Two electrons and a fixed charge of −0.5 in a trap, lowest ³Pᵉ state: finding a lower bound with a short, complete proof

Electrons 1 and 2 move around a fixed centre of charge −0.5. Their distances from it are a and b, and from each other u, and ∇ acts on the coordinates of both. A harmonic trap of frequency 0.08 pulls both towards the centre. E is the lowest level with orbital angular momentum 1 and even parity. In atomic units
  H = −∇²/2 + V, with V = 1/(2a) + 1/(2b) + 1/u + 2a²/625 + 2b²/625.
A large variational calculation gives a computed E, which guides the searches but is not used in the proofs. The task is to prove a lower bound without a basis set, and to find an upper bound.

Use Hylleraas's coordinates s = a + b, t = a − b and u. Let p = ab, and let c = (a² + b² − u²)/(2ab) be the cosine of the angle at the centre. So V = 1/u + s/(2p) + s²/625 + t²/625, and the configurations are |t| ≤ u ≤ s. The Cartesian coordinates x₁, y₁, x₂, y₂ are measured from the centre. The lowest state with angular momentum 0 about the z axis is unique and has no nodes beyond those that its symmetry forces, so it is χ times a function of s, t and u that is even in t, where χ = x₁y₂ − y₁x₂. As ∇²χ = 0, ∇²(χf) = χΔf, where Δf = ∇²f + 2∇χ·∇f/χ. Then
  |∇s|² = 2, |∇t|² = 2, |∇u|² = 2, ∇s·∇t = 0, ∇s·∇u = s(1 − c)/u, ∇t·∇u = t(1 + c)/u, Δs = 4s/p, Δt = −4t/p, Δu = 8/u.

The local energy of φ = χ exp(−S) is
  W = Hφ/φ = V + ΔS/2 − |∇S|²/2.
For any state ψ of this form, integration by parts gives ⟨ψ|H − W|ψ⟩ = ∫|∇ψ − ψ∇φ/φ|²/2 ≥ 0, so E ≥ inf W (Barta's inequality). Here S must be finite inside the region. It may have cusps, but no kink across a surface, which would add a delta function to W. To be checked by hand, the proof must be short, so allow at most 55 terms in the numerator of W minus a constant, as one fraction in s, t and u. Limits are for ε → 0⁺. Proved bounds are rounded outwards.

A beam search adds simple terms to S one at a time, within that limit, with constants sized from the variational calculation. At each step it keeps up to three forms of S, judged by their gap to the computed E and the length of the numerator, and in all it tries about 170. The steps below retrace the start of the winning form, and show in hindsight that all but the last fall short of the final bound. Each new term is compared with others that are picked afterwards, from those that do clearly worse, or from the best few of those that are too long for the search.

Start with S = αs + β(a² + b²), for which
  W = 1/u + 10β + (4α + 1)s/(2p) + s²/625 + t²/625 − (α + βa + βb)² − (βa − βb)².
A search over simple configurations finds a few that bound inf W from above.
  At s = 10, t = 0, u = 10 (in line on opposite sides of the centre), W is W₁ = −α² − 20αβ − 100β² + 4α/5 + 10β + 23/50.
  At s = 15, t = 5, u = 15 (in line on opposite sides of the centre), W is W₂ = −α² − 30αβ − 250β² + 3α/5 + 10β + 37/60.
So inf W ≤ W₁/2 + W₂/2 = −α² − 25αβ − 175β² + 7α/10 + 10β + 323/600 = 409/600 − (20α + 250β − 7)²/400 − (30β − 1)²/48. Whatever the coefficients, that is at most 0.682.

Some candidates for a term γf, with all the coefficients optimized (computed):
  f | terms in the numerator | best γ | inf W
  t²/(s + u) | 40 | 0.044 | 0.675
  t²/(50 + u²) | 54 | 0.42 | 0.676
  u | 13 | −0.10 | 0.700
  s²/(30 + s) | 29 | 0.20 | 0.676
  t⁴/s³ | 18 | no gain (meaning under about 1% of what is left to gain)
  u²/(10 + s)³ | 65 | −50 | 0.699
  t²u/s | 22 | no gain
Another candidate within the limit, ln(20 + s + u), does better at this step. But the winning form has f = u, for which Δf = 8/u, so that S = αs + β(a² + b²) + γu.
The winning form has two more terms, t²/s and ln(10 + u), which raise inf W to about 0.7111 (computed). But no short proof is found beyond this step, so stop here.
This step's optimum has α ≈ −0.0907, β ≈ 0.0400 and γ ≈ −0.0996. To leave room to round the coefficients, aim for E ≥ 0.698. No short proof of that is found, so settle for E ≥ 0.693. The best bound proved along the way is E ≥ 0.705, with S = −9s/100 + (a² + b²)/25 − 11u/100 + t²/(25s), but its proof is not short enough to check by hand.

Round the coefficients to fractions one at a time, optimizing the rest again. Repeat with larger denominators, and keep the shortest proof found. With S = −s/10 + (a² + b²)/25 − u/10,
  ∂S/∂s = −1/10 + a/25 + b/25
  ∂S/∂t = a/25 − b/25
  ∂S/∂u = −1/10
  ΔS = −4/(5u) + 4/5 − 2s/(5p)
Multiply W − 0.693 by D = 5000u(s² − t²), which is positive, one part at a time:
  D(V − 0.693) = 5000s² + 10000su − 5000t² − 3465s²u + 3465t²u + 8s⁴u − 8t⁴u
  DΔS/2 = −2000s² − 4000su + 2000t² + 2000s²u − 2000t²u
  D|∇S|²/2 = 2u(2s − 5)²(s² − t²) − 20s(2s − 5)(u² − t²) + 8t²u(s² − t²) − 40t²(s² − u²) + 50u(s² − t²)
    = 100s²u − 100st² + 100su² − 100t²u − 40s³u − 40s²u² + 40st²u + 40t²u² + 8s⁴u − 8t⁴u
  N = D(W − 0.693) = 3000s² + 6000su − 3000t² − 1565s²u + 100st² − 100su² + 1565t²u + 40s³u + 40s²u² − 40st²u − 40t²u²
Using the symmetry, put t = svw and u = sv, with s ≥ 0, 0 ≤ v ≤ 1 and 0 ≤ w ≤ 1. Then
  N = 5s²N₁
  N₁ = 600 + 1200v − 313sv + 8s²v − 20sv² + 8s²v² − 600v²w² + 20sv²w² + 313sv³w² − 8s²v³w² − 8s²v⁴w²
    = 15v(1 − v²w²)(12 − s)²/2 + 37(1 − v²w²)(9 − sv)²/5 + 11v(1 − w²)(9 − sv)²/10 + v(1 − v)(s + 200w² + 3s²v + svw² + 3s²v²w²)/5 + s²v(1 − v²)/2 + 3/5 + 309v/10 + 491vw²/10 + 197v²w²/5 + 1080v³w²
In the final forms, every term is a product of squares and of factors that are nonnegative in the allowed ranges, so W ≥ 0.693 everywhere, and E ≥ 0.693.

For an upper bound, try ψ = χP exp(−S), with S = αs and P a polynomial. With the parameters optimized (computed), a constant polynomial gives 0.7906. Add up to three more terms, one at a time, for as long as each closes at least 5% of the gap to the computed E and leaves the working short.
For the first of them, nine candidates are tried. The best, and a few of those that do clearly worse, would give:
  s: 0.7634
  s²: 0.7602
  u²: 0.7837
  t⁴: 0.7843
  u: 0.7816
Keep s².
The other eight are tried for the next term, and are listed in the same way:
  t⁴: 0.7473
  t²u: 0.7409
  st²: 0.7382
  t²: 0.7426
Keep st².
The other seven are tried for the next term, and are listed in the same way:
  su: 0.7321
  u²: 0.7324
  u: 0.7350
  s: 0.7358
Keep su.

Take S = 4s/7 and P = 126 − 3s² + st² − 6su. By the variational principle E ≤ ⟨WP² + |∇P|²/2⟩/⟨P²⟩, where ⟨X⟩ is the mean of X with weight |χ|² exp(−2S). Here
  W = V + ΔS/2 − |∇S|²/2 = 1/u − 16/49 + 23s/(14p) + s²/625 + t²/625
  P² = 15876 − 756s² − 1512su + 252st² + 9s⁴ + 36s³u + 36s²u² − 6s³t² − 12s²t²u + s²t⁴
  |∇P|²/2 = 36s³(1 − c)/u + 36s²(3 − c) + 72su + 36u² − 6s²t²(3 + c)/u − 12st² − 12t²u + 4s²t² + t⁴
The volume element times |χ|² is proportional to u(s² − t²)(s² − u²)(u² − t²), with t from 0 to u, u from 0 to s and s from 0 to ∞. Every integral is then a sum of ∫sˡtᵐuⁿ exp(−ks) = (l + m + n + 2)!/((m + 1)(m + n + 2)kˡ⁺ᵐ⁺ⁿ⁺³).
With the exact means, ⟨P²⟩ ≈ 292750 and ⟨WP² + |∇P|²/2⟩ ≈ 214400, which proves E ≤ 0.7324.

Together, 0.693 ≤ E ≤ 0.7324, a window of 0.0394.